Two-electron density-matrix bounds for H₂NNCO, (8e, 6o)

The model geometry is Cs, with these bond lengths in Å: C–O 1.16; C–N1 1.19; N1–N2 1.38; N2–H1, N2–H2 1.02. Angles: C–N1–N2 142°, O–C–N1 164°, H1–N2–N1 108°. Dihedrals: C–N1–N2–H1 121°, O–C–N1–N2 180°. H is the Coulomb Hamiltonian of 8 electrons in the 6 natural orbitals of a ¹A′ CASSCF/cc-pVDZ solution, with 11 inner orbitals (10 a′, 1 a″) kept full. This finite model is defined by its integrals in double precision, and its lower bounds say nothing about the continuum.

Orbitals (Cs labels; main atomic weights):
1 (a″): π(C–O, C–N1); C 2p 42%, O 2p 34%
2 (a′): π(C–O, C–N1); C 2p 39%, O 2p 33%
3 (a″): nonbonding; N1 2p 50%, O 2p 47%
4 (a′): nonbonding; O 2p 46%, N1 2p 45%
5 (a′): π*(C–O, C–N1); C 2p 52%, O 2p 20%
6 (a″): π*(C–O, C–N1); C 2p 56%, N1 2p 24%

The determinant Φ with occupations |222200⟩ lies at −222.7490 hartree. E is H's lowest singlet eigenvalue, in millihartree (mEh) from there, and −E will be called the correlation energy. How closely does each positivity condition bound E, and what does it forbid?

Energy bounds are rounded outwards (lower ones down, upper ones up). The gaps and percentages that follow come from the printed numbers, and are rounded down where marked ≥.

⟨H⟩ is linear in the one- and two-electron density matrices (the moments), so its minimum under conditions that every state obeys is a lower bound, here certified in interval arithmetic. The minimizing moments are called the optimum. With annihilators a, occupations n = a†a and their total N, ⟨B†B⟩ ≥ 0 for any linear combination B of monomials aa (D), a†a† (Q) or a†a (G). For aaa (T1) or a†aa (T2), the three-electron terms cancel in ⟨B†B + BB†⟩ ≥ 0. The moments are spin-invariant, and obey the sum rules ⟨X(N − 8)⟩ = ⟨XS_z⟩ = 0 for X = 1 or a†a. So the 8 electrons form 10 singlet and 18 triplet pairs, and the 4 holes 3 and 3. The 201 distinct moments fill blocks of these sizes.
operators | A′ | A″
D, Q, spin 0 | 12 | 9
D, Q, spin 1 | 6 | 9
G, spin 0 | 18 | 18
G, spin 1 | 18 | 18
T1, spin 1/2 | 35 | 35
T1, spin 3/2 | 10 | 10
T2, spin 1/2 | 108 | 108
T2, spin 3/2 | 45 | 45

H couples Φ by V = 209 mEh to a function with occupations |221111⟩ that lies Δ = 1201 above it, so those two alone reach about Δ/2 − √(V² + Δ²/4) = −35. Full CI (57 ¹A′ functions) gives a state Ψ with the leading weights |222200⟩ 0.938, |221111⟩ 0.021, |222020⟩ 0.010, |220202⟩ 0.0085, |112211⟩ 0.0074, |202220⟩ 0.0056 and occupations 1.982, 1.979, 1.957, 1.953, 0.068, 0.061. Ψ proves E ≤ −86.4484 and is numerically exact, so a lower bound's gap to that is its own slack. Among cheaper upper bounds, CISD (25 functions) gives −77.1 and CISDT (45 functions) gives −85.57.

In the ladder, Pauli caps each spin orbital at one electron. An eigenvalue is the least value of a condition's mean square over B with coefficients of norm 1, and the last column has those below −10⁻⁵ of the next two conditions, at each optimum.
conditions | E ≥ | gap | gap over −E | seconds | eigenvalues
D | −4910 | 4823.5516 | 5580% | 0.04 | Q −2.7, G −11
D+Pauli | −4900 | 4813.5516 | 5568% | 0.04 | Q −1.0, G −6.0
DQ | −249.9 | 163.4516 | 189% | 0.04 | G −0.43, T1 −0.19
DG | −113.6 | 27.1516 | 31% | 0.07 | Q −0.054, T1 −0.021
DQG | −90.23 | 3.7816 | 4.4% | 0.1 | T1 −0.0030, T2 −0.0041
DQG+T1 | −89.66 | 3.2116 | 3.7% | 0.2 | T2 −0.0032
DQG+T2 | −86.6201 | 0.1717 | 0.20% | 0.7 | –
DQG+T1+T2 | −86.6201 | 0.1717 | 0.20% | 0.9 | –

D alone lets orbital 3 [nonbonding] hold 2.12 electrons, and Pauli closes 0.2% of the D gap.

The D+Pauli optimum violates Q, for example on orbital 4 [nonbonding]. For B = a†₄↑a†₄↓, B†B = (1−n₄↑)(1−n₄↓) = 1 − n₄↑ − n₄↓ + n₄↑n₄↓ has the mean 0.011 in Ψ, but −0.999 in that optimum. In all, Q closes 97% of the D+Pauli gap. Imposing this inequality alone gives E ≥ −4894, or 0.1% of the gain from Q.

The DQ optimum violates G, for example on orbitals 3, 4 [nonbonding] and 5, 6 [π*(C–O, C–N1)]. Take B₁ = a†₅↑a₄↑, B₂ = a†₆↓a₃↓ and B₃ = a†₃↑a₆↑.
rounded mean of | Ψ | DQ
B₁†B₁ = n₄↑(1−n₅↑) = n₄↑ − n₄↑n₅↑ | 0.966 | 0.901
B₂†B₂ = n₃↓(1−n₆↓) = n₃↓ − n₃↓n₆↓ | 0.969 | 0.901
B₃†B₃ = (1−n₃↑)n₆↑ = n₆↑ − n₃↑n₆↑ | 0.021 | 0.084
B₁†B₂ = a†₄↑a₅↑a†₆↓a₃↓ = −a†₄↑a†₆↓a₅↑a₃↓ | 0.014 | 0.000
B₁†B₃ = a†₄↑a₅↑a†₃↑a₆↑ = −a†₃↑a†₄↑a₆↑a₅↑ | −0.065 | −0.273
B₂†B₃ = a†₃↓a₆↓a†₃↑a₆↑ = a†₃↑a†₃↓a₆↓a₆↑ | −0.091 | −0.275
For B = B₁ + B₂ + 3B₃, the last column gives ⟨B†B⟩ = 0.901 + 0.901 + 9×0.084 + 2×0.000 − 6×0.273 − 6×0.275 = −0.730, against 1.216 in Ψ. In all, G closes 98% of the DQ gap. Imposing this 3×3 block alone gives E ≥ −225.4, or 15% of the gain from G. All of G on these 4 orbitals gives E ≥ −144.7, or 66% of that gain.

The DG optimum violates Q, for example on orbitals 2 [π(C–O, C–N1)], 4 [nonbonding] and 5 [π*(C–O, C–N1)]. Take B₁ = a†₅↑a†₅↓, B₂ = a†₂↑a†₂↓ and B₃ = a†₄↑a†₄↓.
rounded mean of | Ψ | DG
B₁†B₁ = (1−n₅↑)(1−n₅↓) = 1 − n₅↑ − n₅↓ + n₅↑n₅↓ | 0.951 | 0.945
B₂†B₂ = (1−n₂↑)(1−n₂↓) = 1 − n₂↑ − n₂↓ + n₂↑n₂↓ | 0.006 | 0.012
B₃†B₃ = (1−n₄↑)(1−n₄↓) = 1 − n₄↑ − n₄↓ + n₄↑n₄↓ | 0.011 | 0.011
B₁†B₂ = a₅↓a₅↑a†₂↑a†₂↓ = a†₂↑a†₂↓a₅↓a₅↑ | −0.073 | −0.126
B₁†B₃ = a₅↓a₅↑a†₄↑a†₄↓ = a†₄↑a†₄↓a₅↓a₅↑ | −0.100 | −0.133
B₂†B₃ = a₂↓a₂↑a†₄↑a†₄↓ = a†₄↑a†₄↓a₂↓a₂↑ | 0.008 | −0.006
For B = B₁ + 3B₂ + 3B₃, the last column gives ⟨B†B⟩ = 0.945 + 9×0.012 + 9×0.011 − 6×0.126 − 6×0.133 − 18×0.006 = −0.510, against 0.210 in Ψ. In all, Q closes 86% of the DG gap. Imposing this 3×3 block alone gives E ≥ −111.4, or 9.4% of the gain from Q. All of Q on these 3 orbitals gives E ≥ −109.3, or 18% of that gain.

T1 closes 15% of the DQG gap. Its eigenvalue −0.0030 at that optimum belongs to B = 0.60 a₆↓a₆↑a₃↑ + 0.50 a₅↓a₅↑a₃↑ + 0.41 a₆↑a₅↑a₄↓ − 0.31 a₆↑a₅↓a₄↑ − 0.18 a₆↓a₆↑a₁↑ + …

The DQG optimum violates T2, for example on orbitals 1, 2 [π(C–O, C–N1)] and 5, 6 [π*(C–O, C–N1)]. Take B₁ = a†₂↓a₅↑a₁↓ and B₂ = a†₂↓a₆↓a₂↑ (braces are anticommutators).
rounded mean of | Ψ | DQG
{B₁†, B₁} = n₁↓(1−n₂↓)n₅↑ + (1−n₁↓)n₂↓(1−n₅↑) = n₂↓ − n₁↓n₂↓ + n₁↓n₅↑ − n₂↓n₅↑ | 0.0109 | 0.0128
{B₂†, B₂} = n₂↑(1−n₂↓)n₆↓ + (1−n₂↑)n₂↓(1−n₆↓) | 0.0040 | 0.0016
{B₁†, B₂} = [(1−n₂↓) + n₂↓]a†₁↓a†₅↑a₆↓a₂↑ = a†₁↓a†₅↑a₆↓a₂↑ | 0.0053 | 0.0057
In the last column the cross term's size exceeds the Cauchy–Schwarz limit √(0.0128×0.0016) = 0.0045. For B = B₁ − 2B₂, ⟨B†B + BB†⟩ = 0.0128 + 4×0.0016 − 4×0.0057 = −0.0036, against 0.0057 in Ψ. In all, T2 closes 95% of the DQG gap. Imposing this 2×2 block alone gives E ≥ −90.19, or 1.1% of the gain from T2. All of T2 on these 4 orbitals gives E ≥ −89.64, or 16% of that gain.

The DQG+T1 optimum violates T2, for example on orbitals 1, 2 [π(C–O, C–N1)] and 5, 6 [π*(C–O, C–N1)]. Take B₁ = a†₁↓a₆↑a₂↓ and B₂ = a†₁↓a₅↓a₁↑.
rounded mean of | Ψ | DQG+T1
{B₁†, B₁} = (1−n₁↓)n₂↓n₆↑ + n₁↓(1−n₂↓)(1−n₆↑) = n₁↓ − n₁↓n₂↓ − n₁↓n₆↑ + n₂↓n₆↑ | 0.0108 | 0.0128
{B₂†, B₂} = n₁↑(1−n₁↓)n₅↓ + (1−n₁↑)n₁↓(1−n₅↓) | 0.0039 | 0.0019
{B₁†, B₂} = [(1−n₁↓) + n₁↓]a†₂↓a†₆↑a₅↓a₁↑ = a†₂↓a†₆↑a₅↓a₁↑ | 0.0053 | 0.0057
In the last column the cross term's size exceeds the Cauchy–Schwarz limit √(0.0128×0.0019) = 0.0049. For B = B₁ − 2B₂, ⟨B†B + BB†⟩ = 0.0128 + 4×0.0019 − 4×0.0057 = −0.0024, against 0.0052 in Ψ. In all, T2 closes 95% of the DQG+T1 gap. Imposing this 2×2 block alone gains next to nothing. All of T2 on these 4 orbitals gives E ≥ −89.19, or 15% of the gain from T2.

The optima's moments, here and above, are uncertified. In this selection, n with no arrow counts both spins, and S is an orbital's spin.
rounded mean of | Ψ | DQG+T1+T2 | DQG+T1 | DQG | DQ
n₁ | 1.982 | 1.982 | 1.980 | 1.981 | 1.968
n₂ | 1.979 | 1.978 | 1.977 | 1.977 | 1.969
n₃ | 1.957 | 1.957 | 1.953 | 1.953 | 1.833
n₄ | 1.953 | 1.953 | 1.950 | 1.949 | 1.833
n₅ | 0.068 | 0.068 | 0.073 | 0.074 | 0.199
n₆ | 0.061 | 0.061 | 0.066 | 0.067 | 0.199
a†₅↑a†₅↓a₄↓a₄↑ | −0.100 | −0.100 | −0.111 | −0.113 | −0.275
a†₆↑a†₆↓a₃↓a₃↑ | −0.091 | −0.091 | −0.103 | −0.105 | −0.275
a†₅↑a†₅↓a₂↓a₂↑ | −0.073 | −0.074 | −0.084 | −0.084 | −0.089
S₃·S₆ | −0.017 | −0.017 | −0.015 | −0.015 | 0.000
S₄·S₅ | −0.016 | −0.016 | −0.015 | −0.014 | 0.000

So −86.6201 ≤ E ≤ −86.4484. CISD provably holds at least 77.1/90.23 ≥ 85.4% of the correlation energy by DQG, and 77.1/86.6201 ≥ 89.0% by DQG+T1+T2.